Ground-state positivity for the transverse-field Ising model on a single bond

Each site has a spin ½ with Pauli matrices X, Y, Z, and a string is a product of these. Without a trial state, bound ⟨O⟩ from below in every ground state, for
  (a) H = 3Z₁Z₂ − 5X₁ − 5X₂
    O = X₂
  (b) H = 4Z₁Z₂ − 5X₁ − 5X₂
    O = −Z₁Z₂
  (c) H = −Z₁Z₂ − X₁ − 4X₂
    O = X₂

Lower bounds are rounded down. Percentages come from the rounded numbers as printed.

(a) No operator A can lower a ground state's energy E₀, so ⟨A†[H, A]⟩ = ⟨A†(H − E₀)A⟩ ≥ 0. Write Re for the Hermitian part. Squares have nonnegative means in any state. Take
  A₁ = 6Y₂ + 7iZ₂
    [H, A₁] = −36iZ₁X₂ − 60iZ₂ − 70Y₂
    Re(A₁†[H, A₁]) = −840 − 216Z₁Z₂ + 850X₂
  A₂ = 6 − 5X₂ + 3Z₁Z₂
    A₂² = 70 − 60X₂ + 36Z₁Z₂
Let W = Re(A₁†[H, A₁]) + 6A₂², and compare it with O term by term:
operator | coefficient in W | in 490·O
X₂ | 850 + 6·(−60) = 490 | 490
Z₁Z₂ | −216 + 6·36 = 0 | 0
1 | −840 + 6·70 = −420 | 0
So 490·O = W + 420. As ⟨W⟩ ≥ 0, ⟨O⟩ ≥ 6/7 ≥ 0.8571.

Numerically (uncertified) the mean is 0.958, of which the bound proves 89%.

(b) A commutator with H has mean 0 in any eigenstate. Take
  A₁ = Z₁ − iY₁X₂
    [H, A₁] = 10iY₁ − 10Z₁X₂
    Re(A₁†[H, A₁]) = 20X₁ − 20X₂
  A₂ = 2Y₂ + iZ₁X₂ + 4X₁Y₂ + 6iZ₂
    [H, A₂] = −16iZ₁X₂ − 68Y₂ − 10Y₁X₂ − 40iX₁Z₂ − 20iZ₂
    Re(A₂†[H, A₂]) = −272 − 140Z₁Z₂ − 502X₁ + 160X₁X₂ + 608X₂ − 100Y₁Y₂
  i[H, Y₁Z₂]/2 = 4X₁ + 5Z₁Z₂ − 5Y₁Y₂, whose mean is 0
  i[H, Z₁Y₂]/2 = 4X₂ − 5Y₁Y₂ + 5Z₁Z₂, whose mean is 0
Let W = 27Re(A₁†[H, A₁]) + Re(A₂†[H, A₂]) − 3(i[H, Y₁Z₂]/2) − 17(i[H, Z₁Y₂]/2):
operator | in W | in 240·O
Z₁Z₂ | −140 − 3·5 − 17·5 = −240 | −240
X₁ | 27·20 − 502 − 3·4 = 26 | 0
X₂ | 27·(−20) + 608 − 17·4 = 0 | 0
X₁X₂ | 160 | 0
Y₁Y₂ | −100 − 3·(−5) − 17·(−5) = 0 | 0
1 | −272 | 0
So 240·O = W + 272 − 26X₁ − 160X₁X₂. As ⟨W⟩ ≥ 0 and no string's mean exceeds 1 in size, ⟨O⟩ ≥ (272 − 26 − 160)/240 = 43/120 ≥ 0.3583.

Numerically the mean is 0.371, of which the bound proves 97%.

(c) Take
  A₁ = 8Z₂ − 8iY₂ + Z₁
    [H, A₁] = 16Z₁X₂ − 64Z₂ + 2iY₁ + 64iY₂
    Re(A₁†[H, A₁]) = −1024 + 64Z₁Z₂ + 2X₁ + 1040X₂ − 16Y₁Y₂
  i[H, Z₁Y₂]/2 = −X₂ − Y₁Y₂ + 4Z₁Z₂, whose mean is 0
Let W = Re(A₁†[H, A₁]) − 16(i[H, Z₁Y₂]/2):
operator | in W | in 1056·O
X₂ | 1040 − 16·(−1) = 1056 | 1056
Z₁Z₂ | 64 − 16·4 = 0 | 0
X₁ | 2 | 0
Y₁Y₂ | −16 − 16·(−1) = 0 | 0
1 | −1024 | 0
So 1056·O = W + 1024 − 2X₁. Thus ⟨O⟩ ≥ (1024 − 2)/1056 = 511/528 ≥ 0.9678.

Numerically the mean is 0.981, of which the bound proves 99%.